A renormalized lower bound for the spin-1 XY chain with single-ion anisotropy

Each site n ∈ ℤ has a spin Sₙ of length 1 (ħ = 1), and

H = Σₙ [−SˣₙSˣₙ₊₁ − 0.5 [SʸₙSʸₙ₊₁ + (Sᶻₙ)²]].

Bound the ground-state energy per site, e, by consistent marginals that a matrix-product tensor compresses.

Bounds are rounded outwards (lower ones down, upper ones up). Gaps come from the printed numbers.

Take the matrix-product state with A(+) = [[−7, −3], [3, 0]], A(0) = [[9, 0], [0, 2]] and A(−) = [[−7, 3], [−3, 0]]. On the entries 11, 12, 22 of a symmetric M, its transfer map M → ΣAMAᵀ is [[179, 0, 18], [0, 0, 0], [18, 0, 4]], with leading eigenvalue (183 + √31921)/2 ≈ 180.83. Contracting with the fixed point [[0.908, 0], [0, 0.092]] (shown rounded) on both sides gives ⟨SˣₙSˣₙ₊₁⟩ = 0.96104, ⟨SʸₙSʸₙ₊₁⟩ = 0.09230 and ⟨(Sᶻₙ)²⟩ = 0.55644, so e ≤ −1.2854. Bond dimension χ = 16 gives e ≤ −1.285995. The best product state found has −1.265625, which puts the correlation energy at about 0.020370. Gaps to −1.285995, in brackets below, are fractions of that.

Minimizing the energy over density matrices of a window whose left and right marginals agree gives e ≥ −1.396 on 2 sites (540%), −1.2903 on 3 (21%), −1.2886 on 4 (13%) and −1.28622 on 5 (1.1%), the last in 2 s.

Beyond four sites, keep only ω = (1⊗W⊗1)ρ(1⊗W⊗1)ᵀ, of side 9χ², where W sends the inner spins to the product of their matrices: ++ → [[40, 21], [−21, −9]], +0 → [[−63, −6], [27, 0]], +− → [[58, −21], [−21, 9]], 0+ → [[−63, −27], [6, 0]], 00 → [[81, 0], [0, 4]], 0− → [[−63, 27], [−6, 0]], −+ → [[58, 21], [21, 9]], −0 → [[−63, 6], [−27, 0]], −− → [[40, −21], [21, −9]], and so on. If R and L multiply in one more spin's matrix on the right and on the left, the next length's ω′ ⪰ 0 has tr_right ω′ = (1⊗R)ω(1⊗R)ᵀ and tr_left ω′ = (L⊗1)ω(L⊗1)ᵀ. The state is also averaged over the rotation by π about z and the rotation by π about x, which the four-site ρ must respect. The true state meets all these conditions whatever the tensor, so each entry below is a lower bound on e. A column ends when it stalls, closes the gap or grows costly.

sites | side of ρ | the tensor above | a χ = 3 tensor with energy −1.285973
6 | 729 | −1.28626 (1.3%), 0.4 s | −1.28613 (0.66%), 2 s
8 | 6561 | −1.28623 (1.2%), 0.6 s | −1.286013 (0.088%), 6 s
12 | 3¹² | −1.28623 (1.2%), 1 s | −1.286008 (0.064%), 11 s
16 | 3¹⁶ | not run | −1.286008 (0.064%), 17 s

Compression leaves a gap of 0.000013 at best in this table, 17 times smaller than the 0.000225 of five full sites. A random χ = 2 tensor gives −1.28617 (0.86%) on 12 sites, which beats the tensor above there. Altogether −1.286008 ≤ e ≤ −1.285995. The lower bound comes from the table's entry for 16 sites and χ = 3, and the upper from the state with χ = 16, by separate certificates that are not printed.

uncertified mean | optimum on 16 sites, χ = 3 | a trial state of large χ
SˣₙSˣₙ₊₁ | 0.9629 | 0.9630
SʸₙSʸₙ₊₁ | 0.0863 | 0.0861
(Sᶻₙ)² | 0.5599 | 0.5599